Random springs in a harmonic honeycomb lattice: the zero-point energy

Atoms of mass 1 on the infinite honeycomb lattice have one displacement x each. A site has 3 neighbours. A bond costs ½K(x_i − x_j)², with K = 1. Independently, with probability 1/2, each bond has its stiffness multiplied by 1/9.
Bound the quantum ground-state energy per atom, e, with ħ = 1.

Bounds and ranges, including those in percent, are rounded outwards (lower ends down, upper ends up). Gaps and other percentages come from the printed bounds.

Let ξ = 1 or 1/9 be the factor on a bond's stiffness, so that ξ_k = ⟨ξᵏ⟩ = 5/9, 41/81, 365/729, 3281/6561, 29525/59049. With D the force-constant matrix in mass-weighted coordinates, e = ½ tr √D per atom. This is 0.81782 to 0.81786 if every ξ = 1, and 0.27260 to 0.27262 if every ξ = 1/9. It is jointly concave in the ξ's and, as a trace norm, jointly convex in their square roots. By Jensen's inequality, the uniform crystal with ξ = 5/9 gives e ≤ 0.6096, and that with ξ = 4/9 = ⟨√ξ⟩² gives e ≥ 0.5452. The latter is also the energy of two pure domains, up to rounding.

At most μ₀ = 1 mode per atom can have ω > 0. The moments μ_k = tr Dᵏ per atom are sums over closed walks on the springs. Staying on one has the weight K(1/m_i + 1/m_j), and stepping to another at the same atom ±K/m. Using one bond j times brings a factor ξ_j:
μ₁ = 3ξ₁ = 5/3
μ₂ = 6ξ₂ + 6ξ₁² = 44/9
μ₃ = 12ξ₃ + 36ξ₁ξ₂ + 6ξ₁³ = 1390/81
μ₄ = 24ξ₄ + 96ξ₁ξ₃ + 54ξ₂² + 84ξ₁²ξ₂ = 143606/2187
μ₅ = 48ξ₅ + 240ξ₁ξ₄ + 300ξ₂ξ₃ + 300ξ₁²ξ₃ + 330ξ₁ξ₂² + 60ξ₁³ξ₂ = 5220850/19683

Now 2e sums ω over the modes, and μ_k sums ω²ᵏ. By Hölder's inequality, e ≤ ½√(μ₀μ₁) ≤ 0.6455 and e ≥ ½√(μ₁³/μ₂) ≥ 0.4865. Polynomials that are nonnegative for ω ≥ 0 and have no odd power beyond ω, summed over the modes, do better:
(ω − 1)²(ω − 2)²(ω² + 6ω + 11) = ω⁶ − 12ω⁴ + 75ω² − 108ω + 44 ≥ 0, so 216e ≤ 44μ₀ + 75μ₁ − 12μ₂ + μ₃, or e ≤ 0.5903.
ω(ω − 1)²(ω − 2)²(11ω³ + 66ω² + 139ω + 108) = 11ω⁸ − 114ω⁶ + 411ω⁴ − 740ω² + 432ω ≥ 0, so 864e ≥ 740μ₁ − 411μ₂ + 114μ₃ − 11μ₄, or e ≥ 0.5300.

Such polynomials with n double roots need the moments up to μ_2n, and the best roots are Gauss nodes. The moments are exact, from an expansion in the fluctuations of ξ with the listed number of terms.
n | μ_2n/μ_(2n−1) | terms | e ≥ | e ≤ | gap/upper bound | seconds from n − 1 to n
2 | 3.83 | 61 | 0.535 | 0.587 | 8.9% | 0.001
3 | 4.20 | 323 | 0.5542 | 0.5767 | 3.9% | 0.002
4 | 4.42 | 1607 | 0.5621 | 0.5739 | 2.1% | 0.005
5 | 4.57 | 7781 | 0.5658 | 0.5727 | 1.2% | 0.02
6 | 4.67 | 36848 | 0.5677 | 0.5722 | 0.79% | 0.08
8 | 4.82 | 790013 | 0.56942 | 0.57155 | 0.37% | 3
9 | 4.87 | 3619812 | 0.56984 | 0.57143 | 0.28% | 17
In all, 0.56984 ≤ e ≤ 0.57143.

The random mixture lies 4.5% to 4.9% above two pure domains. At other probabilities, with n = 8:
probability | μ₁ | μ₂ | e ≥ | e ≤ | excess over domains
0.1 | 41/15 | 7012/675 | 0.77238 | 0.77333 | 1.1% to 1.4%
0.25 | 7/3 | 220/27 | 0.70069 | 0.70202 | 2.8% to 3.1%
0.75 | 1 | 20/9 | 0.42532 | 0.42790 | 4.0% to 4.7%
0.9 | 0.6 | 68/75 | 0.33359 | 0.33619 | 1.9% to 2.8%